A particle in a floor plan of 16 rectangles

· · · A B · ·
· · · · C D ·
· · · E F G H
· · I J K · ·
· · L · · · ·
M N O P · · ·

The columns are 1, 2, 2, 2, 4, 2 and 4 wide, and the rows, from the top, 3, 1, 1, 4, 1 and 1 high. Bound the lowest eigenvalue λ of the continuum −∇² in the lettered region, with ψ = 0 on its walls. Which shared edges matter most to the lower bound?

Bounds are rounded outwards (lower ones down, upper ones up). Gaps and losses come from the printed bounds.

Enlarging the region lowers λ, so the enclosing 17×11 box gives λ ≥ π²(1/289 + 1/121) ≥ 0.1157. Rounding it into a disc of the same area 77 also lowers it (Faber–Krahn), so λ ≥ 2.4048²π/77 ≥ 0.2359. Along a wall-to-wall chord of length ℓ, the kinetic energy is at least π²/ℓ² per unit probability. Summed over the axis-parallel chords through a point, 1/ℓ² is 1/144 + 1/81 = 25/1296 in F; 1/81 + 1/64 = 145/5184 in K; 1/81 + 1/36 = 13/324 in B and C; 1/64 + 1/36 = 25/576 in I; 1/144 + 1/25 = 169/3600 in E; 1/49 + 1/36 = 85/1764 in O; and no less in A, D, G, H, J, L, M, N and P. So λ ≥ 25π²/1296 ≥ 0.1903.

The inscribed 6×5 rectangle EFJK gives λ ≤ 61π²/900 ≤ 0.6690. A better trial state mixes the normalized ground states of four rectangles, each extended by zero: u₁ on EFJK (6×5, level 0.6690), u₂ on BCFK (4×9, level 0.7387), u₃ on IJK (8×4, level 0.7711) and u₄ on CDFG (6×2, level 2.742). Where they overlap, (∫uᵢuⱼ, ∫∇uᵢ·∇uⱼ) is (0.547, 0.217) for u₁u₂; (0.828, 0.455) for u₁u₃; (0.0548, −0.218) for u₁u₄; (0.312, 0.0864) for u₂u₃; (0.473, 0.188) for u₂u₄. These are rounded to the safe side, and ψ = 10u₁ + 8u₂ + 4u₃ + u₄ has ∫ψ² ≥ 363.392 and ∫|∇ψ|² ≤ 204.554, so λ ≤ 0.5630.

Hersch's method gives each shared edge its own number p, and adds p∫ψ² over that edge to the energy on one side and −p∫ψ² on the other, which changes nothing in total. Each rectangle then separates into intervals with these Robin coefficients at their ends (∞ at walls), and λ is at least the lowest rectangle's level. The table gives each interval's two coefficients and its ground state, with rounded constants and coordinates measured within the rectangle, and adds up the exact levels, each rounded down.

rectangle | x ends: ground state | y ends: ground state | level ≥
A | (∞, −0.88): sinh(0.815x) | (∞, ∞): sin(πy/3) | −0.665 + 1.096 = 0.431
B | (0.88, ∞): sin(0.630(4−x)) | (−0.3, ∞): sin(0.181(3−y)) | 0.396 + 0.032 = 0.428
C | (∞, 1.46): sin(0.677x) | (−0.25, 0.3): sinh(0.157(1−y) + 0.58) | 0.458 − 0.025 = 0.433
D | (−1.46, ∞): sinh(1.45(2−x)) | (0.04, ∞): sin(1.60(1−y)) | −2.107 + 2.546 = 0.439
E | (∞, −0.7): sinh(0.570x) | (−0.73, ∞): sin(0.876(1−y)) | −0.326 + 0.767 = 0.441
F | (0.7, 1.4): sin(0.532(4−x) + 0.36) | (−0.08, 0.25): cos(0.377y + 0.21) | 0.283 + 0.141 = 0.424
G | (−1.4, 3.07): sinh(1.40(2−x) + 0.49) | (∞, −0.04): sin(1.54y) | −1.949 + 2.386 = 0.437
H | (−3.07, ∞): sinh(3.07(4−x)) | (∞, ∞): sin(πy) | −9.425 + 9.869 = 0.444
I | (∞, −0.51): sinh(0.123x) | (1.42, ∞): sin(0.675(4−y)) | −0.016 + 0.454 = 0.438
J | (0.51, −0.19): sin(0.228x + 0.42) | (∞, 0.73): sin(0.611y) | 0.051 + 0.373 = 0.424
K | (0.19, ∞): sin(0.486(4−x)) | (∞, 0.08): sin(0.438y) | 0.236 + 0.191 = 0.427
L | (∞, ∞): sin(πx/2) | (1.31, −1.42): cosh(1.43y + 1.6) | 2.467 − 2.037 = 0.430
M | (∞, −3.08): sinh(3.07x) | (∞, ∞): sin(πy) | −9.405 + 9.869 = 0.464
N | (3.08, −3.07): sinh(3.07x + 3.2) | (∞, ∞): sin(πy) | −9.425 + 9.869 = 0.444
O | (3.07, 3.07): sin(1.20x + 0.37) | (∞, −1.31): sinh(0.995y) | 1.436 − 0.990 = 0.446
P | (−3.07, ∞): sinh(3.07(2−x)) | (∞, ∞): sin(πy) | −9.425 + 9.869 = 0.444

Hence λ ≥ 0.424, set by F and J. Subdividing tightens this. Each row below uses the optimal p on its grid for the lower bound, and Rayleigh–Ritz with piecewise biquadratic functions for the upper one. Graded parts grow as 1:3:5:… from both ends.

parts per side | numbers p | functions | lower | upper | gap/upper | time
1 | 17 | 35 | 0.428 | 0.495 | 14% | 7 ms
2 equal | 98 | 197 | 0.451 | 0.484 | 6.8% | 30 ms
4 equal | 452 | 905 | 0.464 | 0.481 | 3.5% | 60 ms
8 equal | 1928 | 3857 | 0.4720 | 0.4788 | 1.4% | 0.2 s
8 graded | 1928 | 3857 | 0.4748 | 0.4782 | 0.71% | 0.4 s
16 graded | 7952 | 15905 | 0.47706 | 0.47801 | 0.20% | 1.0 s

The certificate's 0.424 closes 78% of the gap between Faber–Krahn's 0.2359 and the upper bound 0.47801.

The undivided rectangles give 0.4282 with optimal p. Here one edge at a time is held at p = 0, a plain Neumann cut, and the others are re-optimized.

edge | size of its best p | λ ≥ | loss
C–F | 0.26 | 0.3783 | 0.0499
E–J | 0.74 | 0.3792 | 0.0490
I–J | 0.52 | 0.3825 | 0.0457
B–C | 0.30 | 0.3906 | 0.0376
J–K | 0.19 | 0.3924 | 0.0358
C–D | 1.46 | 0.3933 | 0.0349
F–G | 1.41 | 0.3970 | 0.0312
A–B | 0.88 | 0.3982 | 0.0300
E–F | 0.70 | 0.4055 | 0.0227
F–K | 0.08 | 0.4141 | 0.0141
I–L | 1.42 | 0.4167 | 0.0115
L–O | 1.32 | 0.4278 | 0.0004
G–H or N–O or O–P | 3.07 | 0.4281 | 0.0001
D–G | 0.04 | 0.4282 | <0.0001

No other edge costs more than the last row. The largest p, 3.09 at M–N, isn't the most needed: its two rectangles hold <0.1% of the best trial state, and those of C–F hold 22%.